Testing a bound from the variance for a well between two plateaus

(a) A particle on the line has H = −d²/dx² + V with V = 36 tanh⁴x − 4 tanh x (ħ²/2m = 1). E₀ is its lowest energy. Put t = tanh x ∈ (−1, 1), so that t′ = 1 − t² and V = 36t⁴ − 4t, which tends to 40 on the left and 32 on the right. The state ψ = (1 − 5t)φ with φ = e^(x/2) sech⁴x has mean energy η and variance σ². Let C = η − σ²/(245/36), which is Temple's formula with the gap above φ in the Rosen–Morse problem whose lowest state is φ. Prove or refute the claim E₀ ≥ C.
(b) A particle on the line has H = −d²/dx² + V with V = 36 tanh⁴x − 9 tanh x (ħ²/2m = 1). Put t = tanh x ∈ (−1, 1), so that t′ = 1 − t² and V = 36t⁴ − 9t, which tends to 45 on the left and 27 on the right. The state ψ = (1 − 3t)φ with φ = e^x·sech⁴x has mean energy η and variance σ². Let C = η − σ²/(56/9), which is Temple's formula with the gap above φ in the Rosen–Morse problem whose lowest state is φ. The rest is as in (a).

Bounds are rounded outwards (lower ones down, upper ones up), energy variances are rounded up, and in the proof C is rounded towards E₀. Percentages come from the rounded numbers as printed.

(a) For ψ = (1 − 5t)φ with φ = e^(x/2) sech⁴x, (H − 9)ψ = (−180t⁵ + 36t⁴ + 150t³ − 25t² − 95t/4 − 1/4)φ. Averaging over the normalized φ², (n + 8)⟨tⁿ⁺¹⟩ = n⟨tⁿ⁻¹⟩ + ⟨tⁿ⟩, so ⟨t⟩ = 1/8, ⟨t²⟩ = 1/8, ⟨t³⟩ = 3/80, ⟨t⁴⟩ = 3/80, ⟨t⁵⟩ = 1/64, ⟨t⁶⟩ = 1/64, ⟨t⁷⟩ = 1/128, ⟨t⁸⟩ = 1/128, ⟨t⁹⟩ = 9/2048 and ⟨t¹⁰⟩ = 9/2048. Then
  ‖ψ‖² = ⟨25t² − 10t + 1⟩ = 25/8 − 5/4 + 1 = 23/8
  (ψ, (H − 9)ψ) = ⟨900t⁶ − 360t⁵ − 714t⁴ + 275t³ + 375t²/4 − 45t/2 − 1/4⟩ = 225/16 − 45/8 − 1071/40 + 165/16 + 375/32 − 45/16 − 1/4 = 101/160
  ‖(H − 9)ψ‖² = ⟨32400t¹⁰ − 12960t⁹ − 52704t⁸ + 19800t⁷ + 29250t⁶ − 9120t⁵ − 6518t⁴ + 2225t³/2 + 9225t²/16 + 95t/8 + 1/16⟩ = 18225/128 − 3645/64 − 1647/4 + 2475/16 + 14625/32 − 285/2 − 9777/40 + 1335/32 + 9225/128 + 95/64 + 1/16 = 4419/320
so η = 9 + (101/160)/(23/8) = 4241/460 and σ² = (4419/320)/(23/8) − (101/460)² < 4.76. Exactly, σ² = 1006169/211600, so C = 4241/460 − (1006169/211600)/(245/36) > 8.52. Temple's inequality would need a proof that the rest of the spectrum lies above 4241/460 + 245/36 = 16586/1035.

Take ψ = φ = e^(x/2) sech⁴x, so that ψ′/φ = 1/2 − 4t. Averaging over the normalized φ², (n + 8)⟨tⁿ⁺¹⟩ = n⟨tⁿ⁻¹⟩ + ⟨tⁿ⟩, so ⟨t⟩ = 1/8, ⟨t²⟩ = 1/8 and ⟨t⁴⟩ = 3/80. Then
  kinetic = ⟨16t² − 4t + 1/4⟩ = 2 − 1/2 + 1/4 = 7/4
  potential = ⟨36t⁴ − 4t⟩ = 27/20 − 1/2 = 17/20
and E₀ ≤ 7/4 + 17/20 = 13/5 = 2.6. That is less than C, so the claim is false.

A valid lower bound. For real W(x), integrating ‖ψ′ + Wψ‖² by parts gives H = A†A + U, with A = d/dx + W and U = V + W′ − W². As A†A ≥ 0, E₀ ≥ inf U, and a number lies under U if the difference can be written with no negative term. With W = bt + a, U = 36t⁴ − (b² + b)t² − (2ab + 4)t + b − a², and inf U is largest near a = −0.646 and b = 3.10. For W = 3t − 2/3,
  W′ = 3 − 3t² and W² = 9t² − 4t + 4/9
  U = 36t⁴ − 12t² + 23/9
  U − 14/9 = 36t⁴ − 12t² + 1 = 36(t² − 1/6)² ≥ 0
so E₀ ≥ 14/9 > 1.55.

So 1.55 ≤ E₀ ≤ 2.60, a gap of 30% of the zero-point energy (3.46). Numerically (uncertified) E₀ ≈ 2.548. On the same scale the lower bound misses it by 29%, and the upper by 1.5%. C ≈ 8.521 lies above the numerical E₀ by 173% of that scale. The next level is near 9.39, against η ≈ 9.22.

(b) For ψ = (1 − 3t)φ with φ = e^x·sech⁴x, (H − 9)ψ = (−108t⁵ + 36t⁴ + 90t³ − 23t² − 13t)φ. Averaging over the normalized φ², (n + 8)⟨tⁿ⁺¹⟩ = n⟨tⁿ⁻¹⟩ + 2⟨tⁿ⟩, so ⟨t⟩ = 1/4, ⟨t²⟩ = 1/6, ⟨t³⟩ = 1/12, ⟨t⁴⟩ = 2/33, ⟨t⁵⟩ = 5/132, ⟨t⁶⟩ = 25/858, ⟨t⁷⟩ = 35/1716, ⟨t⁸⟩ = 7/429, ⟨t⁹⟩ = 7/572 and ⟨t¹⁰⟩ = 49/4862. Then
  ‖ψ‖² = ⟨9t² − 6t + 1⟩ = 3/2 − 3/2 + 1 = 1
  (ψ, (H − 9)ψ) = ⟨324t⁶ − 216t⁵ − 234t⁴ + 159t³ + 16t² − 13t⟩ = 1350/143 − 90/11 − 156/11 + 53/4 + 8/3 − 13/4 = −10/39
  ‖(H − 9)ψ‖² = ⟨11664t¹⁰ − 7776t⁹ − 18144t⁸ + 11448t⁷ + 9252t⁶ − 5076t⁵ − 1811t⁴ + 598t³ + 169t²⟩ = 285768/2431 − 13608/143 − 42336/143 + 33390/143 + 38550/143 − 2115/11 − 3622/33 + 299/6 + 169/6 = 3019/561
so η = 9 − 10/39 = 341/39 and σ² = 3019/561 − (10/39)² < 5.32. Exactly, σ² = 1511933/284427, so C = 341/39 − (1511933/284427)/(56/9) > 7.88. Temple's inequality would need a proof that the rest of the spectrum lies above 341/39 + 56/9 = 1751/117.

Take ψ = φ = e^x·sech⁴x, so that ψ′/φ = 1 − 4t. Averaging over the normalized φ², (n + 8)⟨tⁿ⁺¹⟩ = n⟨tⁿ⁻¹⟩ + 2⟨tⁿ⟩, so ⟨t⟩ = 1/4, ⟨t²⟩ = 1/6 and ⟨t⁴⟩ = 2/33. Then
  kinetic = ⟨16t² − 8t + 1⟩ = 8/3 − 2 + 1 = 5/3
  potential = ⟨36t⁴ − 9t⟩ = 24/11 − 9/4 = −3/44
and E₀ ≤ 5/3 − 3/44 = 211/132 < 1.60. That is less than C, so the claim is false.

A valid lower bound. With W = kt² + bt + a, U = (36 − k²)t⁴ − (2bk + 2k)t³ − (2ak + b² + b)t² + (−2ab + 2k − 9)t + b − a², and inf U is largest near a = −1.06, b = 2.33 and k = 2.94. For W = 3t² + 2t − 1,
  W′ = −6t³ − 2t² + 6t + 2 and W² = 9t⁴ + 12t³ − 2t² − 4t + 1
  U = 27t⁴ − 18t³ + t + 1
  U − 7/8 = 27t⁴ − 18t³ + t + 1/8 = 27(t² − t/3 − 1/16)² + (3/8)(t − 1/6)² + 7/768 ≥ 0
so E₀ ≥ 7/8 > 0.87.

So 0.87 ≤ E₀ ≤ 1.60, a gap of 18% of the zero-point energy (4.16). Numerically (uncertified) E₀ ≈ 1.480. On the same scale the lower bound misses it by 15%, and the upper by 2.9%. C ≈ 7.889 lies above the numerical E₀ by 154% of that scale. The next level is near 8.91, against η ≈ 8.74.